A rotating quantum dot: 7 electrons (6 up, 1 down) with angular momentum 16 at coupling 1

In the 2D continuum and in oscillator units, 7 electrons (6 up, 1 down) have H = Σ (pᵢ² + rᵢ²)/2 + Σ 1/rᵢⱼ, with 21 pairs. Bound the lowest energy E with total angular momentum 16.

Final and intermediate bounds are rounded outwards (lower ones down, upper ones up), with their coefficients rounded in the safe direction. Gaps come from the printed bounds.

1. No repulsion. Angular momentum 16 takes at least 16 quanta, so E ≥ 16 + 7 = 23.

2. A tangent. 1/r is convex in r², so 1/r ≥ 3/(2d) − r²/(2d³) for any d > 0, which leaves a solvable oscillator. The sum of rᵢⱼ² is the particle number times the sum of squared distances from the centre of mass, so only the relative modes soften, to a frequency Ω. Here Ω² = 1 − 7/d³ and the constant is 31.5/d. The 16 quanta cost 1 each in the centre of mass and Ω < 1 otherwise, so with zero-point motion the oscillators give at least 1 + 22Ω. At and near the optimized d:
d = 2.6: Ω = √(1 − 7/2.6³) ≥ 0.7757 and E ≥ 1 + 22·0.7757 + 31.5/2.6 ≥ 30.180
d = 2.94: Ω = √(1 − 7/2.94³) ≥ 0.8512 and E ≥ 1 + 22·0.8512 + 31.5/2.94 ≥ 30.440
d = 3.7: Ω = √(1 − 7/3.7³) ≥ 0.9283 and E ≥ 1 + 22·0.9283 + 31.5/3.7 ≥ 29.936

3. A determinant. Fill the unit oscillator's orbitals, labelled by right and left circular quanta: (0,0) (1,0) (2,0) (3,0) (4,0) (5,0) for spin up; (1,0) for spin down. The pair distribution follows from the form factors ⟨a|e^(ik·r)|b⟩, quoted without e^(−x/2), where x = k²/2. Each mode contributes the Laguerre polynomial Lₙ(y) on the diagonal, and the squared modulus (m!/n!)y^(n−m)[Lₘ^(n−m)(y)]² between m < n quanta, with y = x/2.
The diagonal form factors sum to 7 − 8x + 5x²/2 − 5x³/16 + x⁴/64 − x⁵/3840, whose square is 49 − 112x + 99x² − 355x³/8 + 367x⁴/32 − 3487x⁵/1920 + 691x⁶/3840 − 17x⁷/1536 + 5x⁸/12288 − x⁹/122880 + x¹⁰/14745600.
Exchange removes the sum of all squared moduli, 6 + 15x²/4 − 5x³/2 + 35x⁴/32 − 17x⁵/64 + 151x⁶/3840 − 9x⁷/2560 + 23x⁸/122880 − x⁹/184320 + x¹⁰/14745600 (spin up) and 1 − x + x²/4 (spin down).
Halving the rest, Σ⟨e^(ik·rᵢⱼ)⟩ = (21 − 111x/2 + 95x²/2 − 335x³/16 + 83x⁴/16 − 2977x⁵/3840 + 9x⁶/128 − 29x⁷/7680 + 9x⁸/81920 − x⁹/737280)e^(−x). By Fourier transformation, xʲe^(−x) adds to ⟨rˢ⟩ the Gaussian's value times (−s/2)(1 − s/2)…(j − 1 − s/2).
In Σ⟨1/rᵢⱼ⟩ the powers of x count as 1, 1/2, 3/4, 15/8, … times √(π/2), which gives (21 − 111/4 + 285/8 − 5025/128 + 8715/256 − 187551/8192 + 93555/8192 − 261261/65536 + 3648645/4194304 − 765765/8388608)·√(π/2) ≤ 11.253.
Its centre of mass isn't in the ground state, so the determinant is kept whole, with the oscillator energy 23, half of it kinetic.

4. The upper bound. Stretching that state by t gives ⟨H⟩ ≤ 23/(2t²) + 23t²/2 + 11.253/t. At t = 1.115, E ≤ 33.640.

Result: 30.440 ≤ E ≤ 33.640. The gap is 30.1% of the trial energy's rise above step 1, 10.64.

The single tangent and the same determinant at other couplings, with gaps relative to the upper bound's rise above 23:
Coupling 0.2: 24.5375 ≤ 1 + 22·√(1 − 1.4/2.76³) + 6.3/2.76 ≤ E ≤ (23/2)(1.024² + 1/1.024²) + 2.2506/1.024 ≤ 25.2238, a gap of 30.9%
Coupling 0.6: 27.536 ≤ 1 + 22·√(1 − 4.2/2.85³) + 18.9/2.85 ≤ E ≤ (23/2)(1.07² + 1/1.07²) + 6.7518/1.07 ≤ 29.521, a gap of 30.4%
Coupling 1.5: 33.952 ≤ 1 + 22·√(1 − 10.5/3.04³) + 47.25/3.04 ≤ E ≤ (23/2)(1.17² + 1/1.17²) + 16.8795/1.17 ≤ 38.571, a gap of 29.7%
Coupling 2.5: 40.634 ≤ 1 + 22·√(1 − 17.5/3.24³) + 78.75/3.24 ≤ E ≤ (23/2)(1.26² + 1/1.26²) + 28.1325/1.26 ≤ 47.829, a gap of 29.0%
Coupling 5: 55.79 ≤ 1 + 22·√(1 − 35/3.7³) + 157.5/3.7 ≤ E ≤ (23/2)(1.46² + 1/1.46²) + 56.265/1.46 ≤ 68.45, a gap of 27.9%